Quantum Max Cut on a 3-regular graph with 10 vertices and 15 edges, with weights

On 10 qubits, hᵢⱼ = (1 − SWAPᵢⱼ)/2 projects on a singlet. Bound the top eigenvalue λ of Σ w hᵢⱼ over the 15 edges:
w = 3 on 1–9, 4–5, 5–6, 5–10
w = 2 on 1–2, 1–10, 2–8, 3–4, 3–6, 4–7, 6–7, 8–9, 9–10
w = 1 on 2–3, 7–8

Bounds are rounded outwards (lower ones down, upper ones up). Percentages come from the printed bounds, and the share of λ that the matching achieves is rounded down.

Any state's score bounds λ from below. A maximum cut, {1,4,6,8,10} | {2,3,5,7,9}, misses 1–10, 2–3, and scores 29/2 as a product state. Singlets on the matching 1–9, 2–8, 3–4, 5–10, 6–7 leave 1/4 on the other edges, and score 12 + 20/4 = 17.

From above, a star of d edges has Σh ≤ (d+1)/2, so the positive parts of 2⟨h⟩ − 1 form a fractional matching. Its dual, yᵢ + yⱼ ≥ w with y = 2 on {4,5,6,9} and 1 on {1,2,8,10} (0 elsewhere), gives λ ≤ (32 + 12)/2 = 22.

Squares of Hermitian operators are nonnegative, and expand by h² = h and {hᵢⱼ, hᵢₖ} = (hᵢⱼ + hᵢₖ − hⱼₖ)/2. Images are under the 4 symmetries generated by (4 6) and (1 9)(2 8)(3 7).
  (7 − 4(h₁,₂ + h₁,₉) − 2h₁,₁₀)² = 49 − 28(h₁,₂ + h₁,₉) − 16h₁,₁₀ − 8h₂,₉ − 4(h₂,₁₀ + h₉,₁₀), weight 24, 2 images
  (6 − 4h₁,₂ − 2h₂,₃ − 3h₂,₈)² = 36 − 22h₁,₂ − 13h₂,₃ − 18h₂,₈ − 4h₁,₃ − 6h₁,₈ − 3h₃,₈, weight 48, 2 images
  (7 − 2h₂,₃ − 4(h₃,₄ + h₃,₆))² = 49 − 16h₂,₃ − 28(h₃,₄ + h₃,₆) − 4(h₂,₄ + h₂,₆) − 8h₄,₆, weight 15, 2 images
  (9 − 5(h₃,₄ + h₄,₇) − 3h₄,₅)² = 81 − 45(h₃,₄ + h₄,₇) − 30h₄,₅ − 7.5(h₃,₅ + h₅,₇) − 12.5h₃,₇, weight 29, 2 images
  (10 − 4(h₄,₅ + h₅,₆) − 7h₅,₁₀)² = 100 − 42(h₄,₅ + h₅,₆) − 63h₅,₁₀ − 8h₄,₆ − 14(h₄,₁₀ + h₆,₁₀), weight 41
  (3 − 2(h₁,₉ + h₁,₁₀ + h₉,₁₀))² = 9 − 6(h₁,₉ + h₁,₁₀ + h₉,₁₀), weight 208
The weighted sum is ≥ 0, with constant 2×24×49 + 2×48×36 + 2×15×49 + 2×29×81 + 41×100 + 208×9 = 17948. Dropping non-edges, each coefficient of −h should reach 864w:
  1–2, 8–9: 24×28 + 48×22 = 1728
  1–9: 2×24×28 + 208×6 = 2592
  1–10, 9–10: 24×16 + 24×4 + 208×6 = 1728
  2–3, 7–8: 48×13 + 15×16 = 864
  2–8: 2×48×18 = 1728
  3–4, 3–6, 4–7, 6–7: 15×28 + 29×45 = 1725, short by 3 each
  4–5, 5–6: 29×30 + 41×42 = 2592
  5–10: 41×63 = 2583, short by 9
Since h ≤ 1, λ ≤ (17948 + 21)/864 < 20.7975.

Diagonalization certifies 19.95454 ≤ λ ≤ 19.95455. Measured from the lower end, the stars are 10% off and these squares 4.2%. At level k of a hierarchy, a semidefinite program finds the best sum of squares of degree-k polynomials in Paulis or swaps:
  Pauli level 1 (22 moments): λ ≤ 28.3429, 42% off
  swap level 1 (252 moments): λ ≤ 20.0453, 0.45% off
  Pauli level 2 (252 moments, 0.2 s): λ ≤ 19.9718, 0.086% off
  swap level 1 plus products of two edges (760 moments, 0.9 s): λ ≤ 19.95455, <0.001% off

Uncertified ⟨h⟩ at swap level 1 (in brackets, the top eigenstate), for one edge of each symmetry class: 0.73 (0.71) on 1–2, 0.72 (0.76) on 1–9, 0.34 (0.31) on 1–10, 0.38 (0.33) on 2–3, 0.72 (0.76) on 2–8, 0.69 (0.70) on 3–4, 0.59 (0.58) on 4–5, 0.79 (0.80) on 5–10. The relaxation puts 4.024 on the 10 pairs within {1,2,8,9,10}, where a total spin ≥ 1/2 allows (5 − 1)(5 + 3)/8 = 4. That constraint alone gives 20.0348, closing 12% of the gap.

Total spin 5 scores 0. For each lower total spin S, the top eigenvalue, and its bound from swap level 1 with ⟨hS²⟩ = S(S+1)⟨h⟩ imposed:
  S = 4, irrep [9,1], dimension 10 − 1 = 9: 6.985; bound 6.987
  S = 3, irrep [8,2], dimension 45 − 10 = 35: 12.346; bound 12.604
  S = 2, irrep [7,3], dimension 120 − 45 = 75: 16.068; bound 16.599
  S = 1, irrep [6,4], dimension 210 − 120 = 90: 18.715; bound 19.068
  S = 0, irrep [5,5], dimension 252 − 210 = 42: 19.955; bound 20.033
Only S = 0 has a bound reaching λ.

By the printed squares alone, the matching achieves 17/20.7975 ≥ 81.7% of λ.